Rabi model with a Stark term: fourth level of a sector

A doublet (σz = ±1, σ₊ = σ₋† = |↑⟩⟨↓|) couples to an untruncated oscillator a. In units of a's quantum,
H = a†a + 1.5σz − 0.1σz a†a + 0.6(a + a†)(σ₊ + σ₋).
Enclose the fourth-lowest eigenvalue E among the states that H connects to |0,↑⟩ (no quanta).

Bounds are rounded outwards (lower ones down, upper ones up). Gaps come from the printed numbers.

aσ₋ annihilates |0,↑⟩, and a†σ₋ and a†σ₊ alternately generate |0,↑⟩, |1,↓⟩, |2,↑⟩, |3,↓⟩, |4,↑⟩, …. In this chain d(n) = ⟨n|H|n⟩ and β(n) = ⟨n−1|H|n⟩², counting sites from 0.
|2j,↑⟩: d(2j) = 2j + 1.5 − 0.1(2j) = 1.8j + 1.5, β(2j) = 0.36(2j).
|2j+1,↓⟩: d(2j+1) = (2j+1) − 1.5 + 0.1(2j+1) = 2.2j − 0.4, β(2j+1) = 0.36(2j+1).
Thus d = 1.5, −0.4, 3.3, 1.8, 5.1, 4, 6.9, 6.2, … and β = 0, 0.36, 0.72, 1.08, 1.44, 1.8, 2.16, 2.52, ….

For any weight q > 0, a link can lower the energy by at most qψ(n)² + (β/q)ψ(n−1)², by a completed square. So H ≥ diag R, with R(n) = d(n) − q(n) − β(n+1)/q(n+1) and q(0) = 0. For the tail, q(2j) = 0.32(2j) and q(2j+1) = 0.32(2j+1) give
R(2j) = 1.8j + 1.5 − 0.32(2j) − 1.125 = 1.16j + 0.375,
R(2j+1) = 2.2j − 0.4 − 0.32(2j+1) − 1.125 = 1.56j − 1.845.
Beyond site 10, R(n) ≥ R(11) = 5.955 ≥ x = 2.741, so there the pivots of H − x, eliminated inwards by p(n) = d(n) − x − β(n+1)/p(n+1), are at least q(n). From q(11) = 3.52, rounding down:
p(10): 7.759 − 3.96/3.52 → 6.634
p(9): 5.659 − 3.6/6.634 → 5.116
p(8): 5.959 − 3.24/5.116 → 5.325
p(7): 3.459 − 2.88/5.325 → 2.918
p(6): 4.159 − 2.52/2.918 → 3.295
p(5): 1.259 − 2.16/3.295 → 0.603
p(4): 2.359 − 1.8/0.603 → −0.627
p(3): −0.941 + 1.44/0.627 → 1.355
p(2): 0.559 − 1.08/1.355 → −0.239
p(1): −3.141 + 0.72/0.239 → −0.129
p(0): −1.241 + 0.36/0.129 → 1.549
With three negative pivots, Sylvester's law of inertia allows at most three levels below x, so E ≥ 2.741.

Cutting the chain after site 10 can only raise each level (Ritz). At x = 2.743, rounding up:
p(10): 7.757 → 7.757
p(9): 5.657 − 3.6/7.757 → 5.193
p(8): 5.957 − 3.24/5.193 → 5.334
p(7): 3.457 − 2.88/5.334 → 2.918
p(6): 4.157 − 2.52/2.918 → 3.294
p(5): 1.257 − 2.16/3.294 → 0.602
p(4): 2.357 − 1.8/0.602 → −0.633
p(3): −0.943 + 1.44/0.633 → 1.332
p(2): 0.557 − 1.08/1.332 → −0.253
p(1): −3.143 + 0.72/0.253 → −0.297
p(0): −1.243 + 0.36/0.297 → −0.03
Four are negative, so E < 2.743.

Likewise, with more digits and enough sites to converge, for levels 1 to 5:
level | uncoupled | lower | upper
1 | −0.4 | −0.7599 | −0.7598
2 | 1.5 | 0.9768 | 0.9769
3 | 1.8 | 1.6609 | 1.6610
4 | 3.3 | 2.7423 | 2.7424
5 | 4 | 3.8814 | 3.8815
Levels 2 and 3 stay at least 0.684 apart.

Levels 3 to 5 have the mean spacing D ≈ 1.11. Each row is a separate certificate, whose pivots keep more digits than the worked ones.
last site kept | lower (pivots) | upper (chain cut there) | gap/D | time
3 | 1.27 (tail) | 3.97 | 2.4 | 4 ms
4 | 1.27 (tail) | 3.83 | 2.3 | 3 ms
6 | 2.70 | 2.84 | 0.13 | 3 ms
8 | 2.7402 | 2.7444 | 0.0038 | 3 ms
11 | 2.7423254 | 2.7423281 | 2.4e-6 | 3 ms
13 | 2.7423270227 | 2.7423270297 | 6.3e-9 | 3 ms
(tail): set by the least R further out.

The uncertified eigenvector's largest weights are 62% on |5,↓⟩, 12% on |4,↑⟩ and 12% on |6,↑⟩, with ⟨a†a⟩ ≈ 4.82 and ⟨σz⟩ ≈ −0.384.